Delsarte–Yudin bounds for 168 particles on the sphere S²⁰ with the long-range repulsion −r^(3/2)

N = 168 classical particles lie on the unit sphere in ℝ²¹, and r is the chord between two. The energy E sums −r^(3/2) over all 14028 pairs, and E₀ is its minimum.

Bounds are rounded outwards (lower ones down, upper ones up). Gaps come from the printed bounds.

With t = x·y = 1 − r²/2, a pair has f(t) = −(2 − 2t)^(3/4). The zonal polynomials of S²⁰ are P₁ = t, P₂ = (21t² − 1)/20, P₃ = (23t³ − 3t)/20, P₄ = (575t⁴ − 138t² + 3)/440, … By the addition theorem, each structure factor S_k = 1 + (1/84) Σ_pairs P_k(t) is a sum of squares. For h = Σ c_k P_k,
E = 14112 c₀ − 84 h(1) + Σ_pairs (f − h) + 84 Σ_(k≥1) c_k S_k,
so E₀ ≥ 14112 c₀ − 84 h(1) if h ≤ f and c₁, c₂, … ≥ 0.

Where should h touch f? The uniform moments are ⟨t^j⟩ = 0, 1/21, 0, 1/161, … If S₁ to S_m vanished, a particle's 167 partners would have Σ t^j = 168⟨t^j⟩ − 1 = −1, 7, −1, 1/23, … up to j = m. Rule m, the Gauss or Radau quadrature for these sums, puts w partners at each root t of a polynomial. As f's derivatives are nonnegative, its Hermite interpolant there is an h ≤ f. Each has c_k ≥ 0, and proves E₀ ≥ 84 Σ w f. The last column is the rule's own 1 + Σ w P_(m+1)(t), which no real configuration can make negative. All entries are calculated from the unrounded t and w.
m | polynomial | t (w) | f(t) | lower bound | S_(m+1)
1 | 167t + 1 | −0.006 (167) | −1.689 | −23698.1 | −7.3
2 | (t + 1)(83t − 3) | −1 (6.79), 0.036 (160.21) | −2.828, −1.636 | −23629.9 | −6.7
3 | 73t² + 10t − 3 | −0.282 (59.11), 0.145 (107.89) | −2.027, −1.495 | −23609.798 | 0.50
At m = 4 the rule needs w = −0.62 at t = −1. Rule 3 has S₅ = 1.4, S₆ = 1.2, S₇ = 0.88, S₈ = 0.96, S₉ = 1.0, and nothing negative up to k = 16, so by duality those degrees add nothing.

For an explicit h of degree 3, round the nodes to −0.3, −0.3, 0.15, 0.15 (doubled where h is tangent). Calculated unrounded and shown to 7 decimals, f's divided differences are
order 0: −2.0475288, −2.0475288, −1.4888011, −1.4888011
order 1: 1.1812666, 1.2416169, 1.3136481
order 2: 0.1341119, 0.1600691
order 3: 0.0576827
h = −2.0475288 + 1.1812666(t + 0.3) + 0.1341119(t + 0.3)² + 0.0576827(t + 0.3)²(t − 0.15)
= −1.6818574 + 1.2617337t + 0.1600691t² + 0.0576827t³
= −1.6742351 + 1.2692576 P₁ + 0.1524468 P₂ + 0.0501589 P₃.
Here f − h = (t + 0.3)²(t − 0.15)² f⁽⁴⁾(ξ)/24 ≥ 0, h(1) = −0.2023718 and E₀ ≥ −23609.81.

The best of 22 numerical descents has, numerically, 168 inequivalent sites, with t from −0.485 to 0.312. Its verified energy gives −23609.798 ≤ E₀ ≤ −23609.347. Random positions average −23483.3, so the correlation energy (the amount that the upper bound saves) is 126.0. Relative to the correlation energy, the gap is 70% at degree 1, 16% at 2 and 0.36% at 3.

Of the remaining gap of 0.451, Σ (f − h) supplies 96.4% (all shares are uncertified, and from unrounded values). Here the trial's pairs are assigned to the relaxed optimum's nearest shell in t:
r | partners, relaxed | partners, trial | share of gap
1.307 | 108 | 109.98 | 58.2%
1.602 | 59.1 | 57.02 | 38.2%
The S_k supply 3.6%. Forbidding P_k at degree 3 adds the last column to the relative gap. A 0 means zero within the solvers' tolerance.
k | c_k | relaxed S_k | trial S_k | share of gap | loss
1 | 1.27 | 0 | 1.2×10⁻¹¹ | under 0.1% | 5300%
2 | 0.152 | 0 | 2.2×10⁻⁵ | 0.1% | 70%
3 | 0.0507 | 0 | 0.0037 | 3.5% | 16%

No slack term can exceed the gap, so a ground state has S₁ ≤ 0.451/(84c₁) ≤ 0.0043, or |Σx| ≤ 0.85.